Ground-state bootstrap of an anharmonic well in a magnetic field

A spinless particle of unit mass and charge moves in ℝ³, with ħ = 1, in a uniform field B = 0.5 along z. H = ½(p − A)² + V, with A = ½B(−y, x, 0) and
  V = 2(x² + y² + z²) + 0.5(x² + y² + z²)² − 0.5x².
Bound the ground energy E₀ on both sides.

Bounds, including those on V and trial energies, are rounded outwards (lower ones down, upper ones up). Widths and growth factors come from the printed numbers, and keep two significant digits.

Expanded,
  H = 0.5p_x² + 0.5p_y² + 0.5p_z² − 0.25xp_y + 0.25yp_x + 0.5x⁴ + x²y² + x²z² + 0.5y⁴ + y²z² + 0.5z⁴ + 1.53125x² + 2.03125y² + 2z².
Means are averaged over the symmetries z → −z; (x, y) → (−x, −y); y → −y with complex conjugation. The equations of motion are
  i[H, x] = p_x + 0.25y
  i[H, y] = p_y − 0.25x
  i[H, z] = p_z
  i[H, p_x] = 0.25p_y − 2x³ − 2xy² − 2xz² − 3.0625x
  i[H, p_y] = −0.25p_x − 2x²y − 2y³ − 2yz² − 4.0625y
  i[H, p_z] = −2x²z − 2y²z − 2z³ − 4z
and stationarity gives
  O = xy: ⟨xp_y⟩ + ⟨yp_x⟩ − 0.25⟨x²⟩ + 0.25⟨y²⟩ = 0
  O = xp_x: (16⟨p_x²⟩ + 4⟨xp_y⟩ + 4⟨yp_x⟩ − 32⟨x⁴⟩ − 32⟨x²y²⟩ − 32⟨x²z²⟩ − 49⟨x²⟩)/16 = 0
  O = yp_y: (16⟨p_y²⟩ − 4⟨xp_y⟩ − 4⟨yp_x⟩ − 32⟨x²y²⟩ − 32⟨y⁴⟩ − 32⟨y²z²⟩ − 65⟨y²⟩)/16 = 0
  O = zp_z: ⟨p_z²⟩ − 2⟨x²z²⟩ − 2⟨y²z²⟩ − 2⟨z⁴⟩ − 4⟨z²⟩ = 0
No operator lowers the ground energy, so ⟨O†[H, O]⟩ ≥ 0:
  O = x − iy: −⟨xp_y⟩ + ⟨yp_x⟩ + 0.25⟨x²⟩ + 0.25⟨y²⟩ + 1 ≥ 0
  O = p_x + ip_y: (−4⟨p_x²⟩ − 4⟨p_y²⟩ + 32⟨x³p_y⟩ − 32⟨x²yp_x⟩ + 32⟨xy²p_y⟩ + 32⟨xz²p_y⟩ − 32⟨y³p_x⟩ − 32⟨yz²p_x⟩ + 49⟨xp_y⟩ − 65⟨yp_x⟩ + 64⟨x²⟩ + 64⟨y²⟩ + 32⟨z²⟩ + 57)/16 ≥ 0
  O = p_x − ip_y: (4⟨p_x²⟩ + 4⟨p_y²⟩ − 32⟨x³p_y⟩ + 32⟨x²yp_x⟩ − 32⟨xy²p_y⟩ − 32⟨xz²p_y⟩ + 32⟨y³p_x⟩ + 32⟨yz²p_x⟩ − 49⟨xp_y⟩ + 65⟨yp_x⟩ + 64⟨x²⟩ + 64⟨y²⟩ + 32⟨z²⟩ + 57)/16 ≥ 0
  O = p_x − ix: (−32⟨p_x²⟩ + 8⟨xp_y⟩ − 8⟨yp_x⟩ − 64⟨x⁴⟩ − 64⟨x²y²⟩ − 64⟨x²z²⟩ − 2⟨x²⟩ + 32⟨y²⟩ + 32⟨z²⟩ + 65)/32 ≥ 0
  O = p_z − iz: −⟨p_z²⟩ − 2⟨x²z²⟩ − 2⟨y²z²⟩ − 2⟨z⁴⟩ + ⟨x²⟩ + ⟨y²⟩ − ⟨z²⟩ + 2.5 ≥ 0
Products of x and p are Weyl-ordered.

The lowest Landau level and V ≥ −0.001, which a sum of squares proves, give E₀ ≥ 0.249. With mixed moments, H equals 3.12 + Σ v†Gv, where the positive pivots of G's Gaussian elimination show that it is a sum of squares:
  v = (x² + y² + z², 1), G = [0.5, −0.3352; −0.3352, 0.243], pivots ≈ 0.50, 0.018
    v†Gv = 0.5x⁴ + x²y² + x²z² + 0.5y⁴ + y²z² + 0.5z⁴ − 0.6704x² − 0.6704y² − 0.6704z² + 0.243
  v = (p_y, ip_x, iy, x), G = [0.5, −0.0565, −1.161, −0.125; −0.0565, 0.5, 0.125, 1.048; −1.161, 0.125, 2.70165, 0.2772; −0.125, 1.048, 0.2772, 2.20165], pivots ≈ 0.50, 0.49, 0.0057, 0.0050
    v†Gv = 0.5p_x² + 0.5p_y² − 0.25xp_y + 0.25yp_x + 2.20165x² + 2.70165y² − 2.209
  v = (ip_z, z), G = [0.5, 1.154; 1.154, 2.6704], pivots ≈ 0.50, 0.0070
    v†Gv = 0.5p_z² + 2.6704z² − 1.154
So E₀ ≥ 3.12.

By themselves, squares O†O with O above weight 2 add nothing, since their leading terms can't cancel. They count in the rows that impose both ⟨O†O⟩ ≥ 0 and ⟨O†[H, O]⟩ ≥ 0. The weights are 1 for x, y and z and 2 for each momentum. The table has the least and greatest ⟨H⟩ that the constraints allow, for all O up to a weight, from exactly checked semidefinite duals. The width between them is relative to E₀ − min V ≈ 3.28.

constraints | free moments | lower | upper | width | seconds
squares only | 14 | 3.14 | none | — | 0.05
both, weight 2 | 13 | 3.14 | 3.45 | 0.095 | 0.08
both, weight 3 | 34 | 3.27628 | 3.2835 | 0.0022 | 0.2
both, weight 4 | 71 | 3.27653804 | 3.2765422 | 1.3×10⁻⁶ | 1

A trial state with 24 oscillator states a mode gives E₀ ≤ 3.27653813. With constraints left out at weight 3, each bound's distance from the opposite end of the best interval, [3.27653804, 3.27653813], grows by the factor in brackets:

restriction | lower | upper
momenta appear in no product | 3.2745 (×7.9) | 3.45 (×25)
no O above weight 2 mixes variables | 3.2712 (×21) | 3.293 (×2.4)
⟨O†[H, O]⟩ ≥ 0 only to weight 2, stationarity kept | 3.14 (×530) | 3.45 (×25)
⟨O†O⟩ only to weight 2 | 3.14 (×530) | 3.45 (×25)

With ⟨H⟩ at most the trial state's energy, the constraints bound other means, beside uncertified values.

mean of | certified at weight 3 | an optimum with squares only
L = xp_y − yp_x | [0.00013, 0.00033] | 0.00030
x² + y² | [0.42399, 0.42439] | 0.45
x² − y² | [0.01784, 0.01852] | 0.023
(x² + y²)² | [0.3483, 0.3499] | 0.24

The trial states (x + iy)ᵐ exp(−(x² + y²)/4v − z²/0.8) have energies
  m = 0: 0.25/v + 1.085 + 3.9625v + 4v² ≤ 3.285 at v = 0.21
  m = 1: 0.5/v + 0.835 + 7.925v + 12v² ≤ 5.400 at v = 0.2
At B = 0, weight 3 and a trial state put the ground energy in [3.26301, 3.26328], so the diamagnetic shift is in [0.013258, 0.013529]. In other fields, at weight 3:

B | E₀ | ⟨xp_y − yp_x⟩
0.25 | [3.2663, 3.2737] | [−0.0001, 0.0013]
0.75 | [3.2927, 3.2998] | [0.00008, 0.0015]
1 | [3.3156, 3.3226] | [0.0001, 0.0016]